Keeping one direction of a positive remainder for a Hulthén potential with exponential terms

(a) A particle in three dimensions has H = −∇² + V with V = −16/(e^r − 1) − e^(−r) + e^(−2r) (ħ²/2m = 1). E₀ is its lowest energy. Compare V with a solvable potential, then improve that bound by the Cauchy–Schwarz inequality.
(b) As in (a), with V = −16/(e^r − 1) − 4e^(−r) + e^(−2r).

Bounds are rounded outwards (lower ones down, upper ones up). Percentages come from the rounded numbers as printed.

(a) The ground state has no node, so work among s states. On u = rψ, with u(0) = 0, H acts as −u″ + Vu. Put z = 1 − e^(−r) ∈ (0, 1), so that z′ = 1 − z and V = −16/z + 16 − z + z².

With the Hulthén potential V₀ = −16/z, H₀ has levels eₙ = −(16 + (n + 1)²)²/(2n + 2)² while (n + 1)² < 16, and a continuum from −16. It has φ = z e^(−15r/2) at energy e₀ = −289/4 and a gap Δ = 189/4 above it. The remainder P = V − V₀ − 63/4 is nonnegative,
  V − V₀ − 63/4 = 1/4 − z + z² = (z − 1/2)² ≥ 0
and dropping it gives E₀ ≥ −289/4 + 63/4 = −113/2.

Keep instead P ≥ |Pφ⟩⟨Pφ|/⟨P⟩ and H₀ ≥ e₀ + Δ(1 − |φ⟩⟨φ|). Their sum exceeds e₀ by at least the lower eigenvalue δ of a 2 × 2 matrix on the span of φ and Pφ, with trace Δ + ⟨P²⟩/⟨P⟩ and determinant Δ⟨P⟩. Averaging over the normalized φ², ⟨zⁿ⁺¹⟩/⟨zⁿ⟩ = (n + 3)/(n + 18), so ⟨z⟩ = 1/6, ⟨z²⟩ = 2/57, ⟨z³⟩ = 1/114 and ⟨z⁴⟩ = 1/399. Then
  ⟨P⟩ = ⟨1/4 − z + z²⟩ = 1/4 − 1/6 + 2/57 = 9/76
  ⟨P²⟩ = ⟨1/16 − z/2 + 3z²/2 − 2z³ + z⁴⟩ = 1/16 − 1/12 + 1/19 − 1/57 + 1/399 = 107/6384
  trace = 189/4 + (107/6384)/(9/76) = 8957/189 and determinant = 1701/304
so E₀ ≥ −113/2 + δ = −113/2 + 8957/378 − √((8957/378)² − 1701/304) > −56.381637. From above, φ itself gives E₀ ≤ −113/2 + 9/76 = −4285/76 < −56.381578.

So −56.381637 ≤ E₀ ≤ −56.381578, a gap of 0.00010% of the binding energy. Numerically (uncertified) E₀ ≈ −56.3816129. On the same scale the lower bounds −56.500000 and −56.381637 miss it by 0.21% and under 0.0001%, and the upper by under 0.0001%. The projection recovers 99.98% of what dropping P lost.

(b) Put z = 1 − e^(−r) ∈ (0, 1), so that z′ = 1 − z and V = −16/z + 13 + 2z + z².

With the Hulthén potential V₀ = −16/z, H₀ has levels eₙ = −(16 + (n + 1)²)²/(2n + 2)² while (n + 1)² < 16, and a continuum from −16. It has φ = z e^(−15r/2) at energy e₀ = −289/4 and a gap Δ = 189/4 above it. The remainder P = V − V₀ − 13 is nonnegative,
  V − V₀ − 13 = 2z + z² ≥ 0
and dropping it gives E₀ ≥ −289/4 + 13 = −237/4.

Averaging over the normalized φ², ⟨zⁿ⁺¹⟩/⟨zⁿ⟩ = (n + 3)/(n + 18), so ⟨z⟩ = 1/6, ⟨z²⟩ = 2/57, ⟨z³⟩ = 1/114 and ⟨z⁴⟩ = 1/399. Then
  ⟨P⟩ = ⟨2z + z²⟩ = 1/3 + 2/57 = 7/19
  ⟨P²⟩ = ⟨4z² + 4z³ + z⁴⟩ = 8/57 + 2/57 + 1/399 = 71/399
  trace = 189/4 + (71/399)/(7/19) = 28067/588 and determinant = 1323/76
so E₀ ≥ −237/4 + δ = −237/4 + 28067/1176 − √((28067/1176)² − 1323/76) > −58.88248. From above, φ itself gives E₀ ≤ −237/4 + 7/19 = −4475/76 < −58.88157.

So −58.88248 ≤ E₀ ≤ −58.88157, a gap of 0.0015% of the binding energy. Numerically (uncertified) E₀ ≈ −58.882224. On the same scale the lower bounds −59.25000 and −58.88248 miss it by 0.62% and 0.00043%, and the upper by 0.0011%. The projection recovers 99.9% of what dropping P lost.